Barta and Temple with polynomials for a Coulomb-plus-quadratic potential in a ball

(a) A particle in the unit ball, with ψ = 0 on the boundary, has H = −∇² + V with V = 2r² − 6/r (ħ²/2m = 1). E₀ is its lowest energy with angular momentum ℓ = 1. Enclose E₀.
(b) As in (a), with V = 12r² − 6/r.

Bounds are rounded outwards (lower ones down, upper ones up), the second level without V is rounded down, and energy variances are rounded up. Gaps and percentages come from the rounded numbers as printed.

(a) Writing ψ = rYf(r), with Y a spherical harmonic, makes f a radial function in 5 dimensions, with ∇²f = f″ + 4f′/r and weight r⁴.

If f > 0 inside, Barta's inequality gives E₀ ≥ inf U, where U = Hf/f.

For f = (1 − r)(1 − 2r/3) = 1 − 5r/3 + 2r²/3, Hf = 2/(3r) + 10/3 − 4r + 2r² − 10r³/3 + 4r⁴/3, and
  r(3 − 2r)(U − 638/81) = 2 − 314r/27 + 1276r²/81 + 6r³ − 4r⁴ = (r − 1/3)²[4r(1 − r) + (18 − 2r/3)] + 34r²/81 ≥ 0
so E₀ ≥ 638/81 > 7.876.

For f = (1 − r)(1 − r + r²/4) = 1 − 2r + 5r²/4 − r³/4, Hf = 2/r − 1/2 − 3r + 7r²/2 − 4r³ + 5r⁴/2 − r⁵/2, and
  r(2 − r)²(U − 26/3) = 8 − 86r/3 + 86r²/3 − 2r³/3 − 8r⁴ + 2r⁵ = (r − 2/3)²[2r(r − 4/3)² + (1391/84 − 110r/9)] + (2209/756)(r − 22/47)² ≥ 0
so E₀ ≥ 26/3 > 8.666.

Without V the second level of this sector is j² > 59, with j the second zero of the Bessel function of order 3/2. As for hydrogen, −(1/4)∇² − 6/r ≥ −(3/2)²/(1/4) = −9, which leaves 3/4 of the kinetic energy. As
  V + 6/r = 2r² ≥ 0
H's second level is E₁ ≥ 177/4 − 9 > 35 = ρ. If E₁ ≥ ρ, then (H − E₀)(H − ρ) ≥ 0, so a state of mean energy η < ρ and variance σ² gives Temple's bounds η − σ²/(ρ − η) ≤ E₀ ≤ η.

For f = 1 − 5r/3 + 2r²/3, (H − 9)f = 2/(3r) − 17/3 + 11r − 4r² − 10r³/3 + 4r⁴/3. Averaging over the normalized measure, ⟨rⁿ⟩ = 5/(n + 5). Then
  ‖f‖² = ⟨1 − 10r/3 + 37r²/9 − 20r³/9 + 4r⁴/9⟩ = 1 − 25/9 + 185/63 − 25/18 + 20/81 = 19/1134
  (f, (H − 9)f) = ⟨2/(3r) − 61/9 + 188r/9 − 235r²/9 + 32r³/3 + 38r⁴/9 − 40r⁵/9 + 8r⁶/9⟩ = 5/6 − 61/9 + 470/27 − 1175/63 + 20/3 + 190/81 − 20/9 + 40/99 = 79/12474
  ‖(H − 9)f‖² = ⟨4/(9r²) − 68/(9r) + 421/9 − 130r + 1457r²/9 − 436r³/9 − 652r⁴/9 + 56r⁵ + 4r⁶/9 − 80r⁷/9 + 16r⁸/9⟩ = 20/27 − 85/9 + 421/9 − 325/3 + 7285/63 − 545/18 − 3260/81 + 28 + 20/99 − 100/27 + 80/117 = 5359/162162
so η = 9 + (79/12474)/(19/1134) = 1960/209 and σ² = (5359/162162)/(19/1134) − (79/209)² < 1.83. Thus E₀ ≥ 1960/209 − 1.83/(35 − 1960/209) > 9.306.

So 9.306 ≤ E₀ ≤ 9.378, a gap of 0.35% of the kinetic energy (20.8). Numerically (uncertified) E₀ ≈ 9.3357. On the same scale the lower bounds 7.876, 8.666 and 9.306 miss it by 7.0%, 3.2% and 0.14%, and the upper by 0.20%.

(b) For f = (1 − r)(1 − 2r/3) = 1 − 5r/3 + 2r²/3, Hf = 2/(3r) + 10/3 − 4r + 12r² − 20r³ + 8r⁴, and
  r(3 − 2r)(U − 69/8) = 2 − 111r/8 + 69r²/4 + 36r³ − 24r⁴ = (r − 1/4)²[24r(1 − r) + 123/4] + 5/64 ≥ 0
so E₀ ≥ 69/8 > 8.62.

For f = (1 − r)(1 − 6r/5 + 2r²/5) = 1 − 11r/5 + 8r²/5 − 2r³/5, Hf = 14/(5r) − 14/5 − 12r/5 + 72r²/5 − 132r³/5 + 96r⁴/5 − 24r⁵/5, and
  r(5 − 6r + 2r²)(U − 47/4) = 14 − 235r/4 + 117r²/2 + 73r³/2 − 72r⁴ + 24r⁵ = (r − 1/2)²[24r(r − 1)² + (45 − 83r/2)] + 8(r − 75/128)² + 7/2048 ≥ 0
so E₀ ≥ 47/4 = 11.75.

As for hydrogen, −(1/4)∇² − 6/r ≥ −(3/2)²/(1/4) = −9, which leaves 3/4 of the kinetic energy. As
  V + 6/r = 12r² ≥ 0
H's second level is E₁ ≥ 177/4 − 9 > 35 = ρ.

For f = 1 − 5r/3 + 2r²/3, (H − 13)f = 2/(3r) − 29/3 + 53r/3 + 10r²/3 − 20r³ + 8r⁴. Averaging over the normalized measure, ⟨rⁿ⟩ = 5/(n + 5). Then
  ‖f‖² = ⟨1 − 10r/3 + 37r²/9 − 20r³/9 + 4r⁴/9⟩ = 1 − 25/9 + 185/63 − 25/18 + 20/81 = 19/1134
  (f, (H − 13)f) = ⟨2/(3r) − 97/9 + 308r/9 − 293r²/9 − 124r³/9 + 392r⁴/9 − 80r⁵/3 + 16r⁶/3⟩ = 5/6 − 97/9 + 770/27 − 1465/63 − 155/18 + 1960/81 − 40/3 + 80/33 = −16/6237
  ‖(H − 13)f‖² = ⟨4/(9r²) − 116/(9r) + 117 − 3034r/9 + 221r² + 4636r³/9 − 7652r⁴/9 + 448r⁵/3 + 1360r⁶/3 − 320r⁷ + 64r⁸⟩ = 20/27 − 145/9 + 117 − 7585/27 + 1105/7 + 5795/18 − 38260/81 + 224/3 + 6800/33 − 400/3 + 320/13 = 27395/162162
so η = 13 + (−16/6237)/(19/1134) = 2685/209 and σ² = (27395/162162)/(19/1134) − (32/209)² < 10.1. Thus E₀ ≥ 2685/209 − 10.1/(35 − 2685/209) > 12.39.

So 12.39 ≤ E₀ ≤ 12.85, a gap of 2.2% of the kinetic energy (21.3). Numerically (uncertified) E₀ ≈ 12.597. On the same scale the lower bounds 8.62, 11.75 and 12.39 miss it by 19%, 4.0% and 0.97%, and the upper by 1.2%.